Band bottom of a body-centred tetragonal array of quantum dots with space group I4̄2m

A particle in the infinite continuum has H = −∇²/(4π²) + V. The cell is spanned by perpendicular vectors of lengths 1, 1 and 1.25, with the extra translation (1/2, 1/2, 1/2). With centres in fractional coordinates, V = −2 in balls of radius 0.17 centred at (0.2, 0.2, 0.8), (0.2, 0.8, 0.2), (0.3, 0.3, 0.3) and (0.3, 0.7, 0.7); and V = 0 elsewhere. Bound its least energy E₀.

Bounds are rounded outwards (lower ones down, upper ones up), and each term in a sum's upper bound is rounded up. Percentage widths come from the printed numbers.

The balls fill f = 8×(4π/3)×0.17³/1.25 ≈ 0.13171 of the cell. So ⟨V⟩ ≈ −0.26342, its variance is σ² ≈ 0.4574, and −2 ≤ E₀ ≤ −0.263. Wave vectors are listed in the reciprocal basis, so exp(2πi G·r) is periodic for integers G = (h, j, l) with h + j + l even, and |G|² = h² + j² + 0.64l². The ground state is periodic, and every wave but the constant has kinetic energy t = |G|² ≥ 1.64. Temple's bound fails, since 1.64 − 2 doesn't exceed ⟨V⟩. Capping all those t at 1.64 lowers H to 1.64 + V minus 1.64 times the projector on the constant. So E is a lower bound if 1.64 + V − E is positive, with harmonic mean at least 1.64. At E = −0.862 that mean is 1/(0.13171/0.502 + 0.86829/2.502) ≈ 1.6409.

The Fourier coefficients are V(G) = V f F S, where F = 3(sin x − x cos x)/x³ at x = 2π|G| × radius, and S is the mean of exp(−2πi G·r) over the centres. Let w sum |V(G)|² over a set of equivalent G, so that by Parseval the w total σ². Off the constant, H ≥ t − 2, so by the Schur complement any E below −0.36 with Σ w/(t − 2 − E) ≤ ⟨V⟩ − E is a lower bound. Try E = −0.452, with F and w calculated from unrounded values:

G | count | t | x | F | S | w | w/(t − 1.548) ≤
(1, 0, 1) | 8 | 1.64 | 1.37 | 0.825 | 0.095 | 0.003445 | 0.0375
(1, 1, 0) | 4 | 2 | 1.51 | 0.790 | 0.095 | 0.00158 | 0.0035
(0, 0, 2) | 2 | 2.56 | 1.71 | 0.737 | −0.809 | 0.04931 | 0.0488
(2, 0, 0) | 4 | 4 | 2.14 | 0.612 | −0.809 | 0.06805 | 0.0278
(1, 1, 2) | 8 | 4.56 | 2.28 | 0.568 | −0.077 − 0.532i | 0.05162 | 0.0172
(2, 1, 1) | 16 | 5.64 | 2.54 | 0.488 | −0.077 − 0.532i | 0.07631 | 0.0187
(2, 0, 2) | 8 | 6.56 | 2.74 | 0.426 | 0.655 | 0.04318 | 0.0087
(1, 0, 3) | 8 | 6.76 | 2.78 | 0.413 | −0.25 | 0.00593 | 0.0012

The remaining 0.158, or 35% of σ², has t ≥ 8 and adds at most 0.0245. The total, 0.1879, is under ⟨V⟩ − E ≥ 0.1885, so E₀ ≥ −0.452, which beats −0.862.

In real space, cut out a ball of radius 0.262 around each dot, with a free (Neumann) wall, which can only lower the energy. These don't overlap, and H ≥ 0 between them. At E = −0.638 the radial solution sin(qr)/r has q ≈ 7.333, no node, and u′/u ≈ −3.418 at r = 0.17. The outer solution, with decay rate 5.01869 and no slope at the wall, has the lower value −3.424 there. Joined, they make a positive u with Hu ≥ Eu, so E₀ ≥ −0.638, which is no better than −0.452.

Now keep all waves below t = Λ, and write [g] for a function's matrix in them. Schur's bound subtracts ([V²] − [V]²)/(Λ − 2 − E) from [V]. Capping the kinetic energy at Λ replaces [V] by [1/(Λ + V − E)]⁻¹ − Λ + E, since a positive g is at least [1/g]⁻¹. Either way, E is a lower bound if t plus that matrix has no eigenvalue below E.

waves | Λ | Ritz (upper) | Schur | capped | width/(⟨V⟩ − E₀) | time
1 | 1.64 | −0.26 | −0.99 | −0.87 | 603% | 5 ms
15 | 4 | −0.28 | −0.49 | −0.46 | 178% | 5 ms
59 | 8 | −0.352 | −0.394 | −0.387 | 35% | 11 ms
161 | 16 | −0.3626 | −0.3732 | −0.3727 | 10% | 70 ms
395 | 29 | −0.3631 | −0.3683 | −0.3682 | 5.0% | 0.6 s
1001 | 52.8 | −0.3646 | −0.3664 | −0.3664 | 1.8% | 8.3 s

So −0.3664 ≤ E₀ ≤ −0.3646. The table's percentages take ⟨V⟩ − E₀ as 0.10118. From 161 waves on, the width falls about as Λ^−1.4. The Ritz state has kinetic energy 0.13, and 25% of its weight in the balls, which fill 13%.

Second-order perturbation theory has Σw/t ≈ 0.0021 + 0.0008 + 0.0193 + 0.0170 + 0.0113 + 0.0135 + 0.0066 + 0.0009, plus at most 0.0198. Its energy, in [−0.355, −0.334], is provably too high.

At other strengths:

V scaled by | ⟨V⟩ | capped, one wave | E₀ from 395 waves
−1 | 0.263 | 0.122 | [0.2003, 0.2028]
0.25 | −0.066 | −0.088 | [−0.0712, −0.0709]
1 | −0.263 | −0.862 | [−0.3682, −0.3631]
4 | −1.054 | −6.621 | [−3.63, −3.51]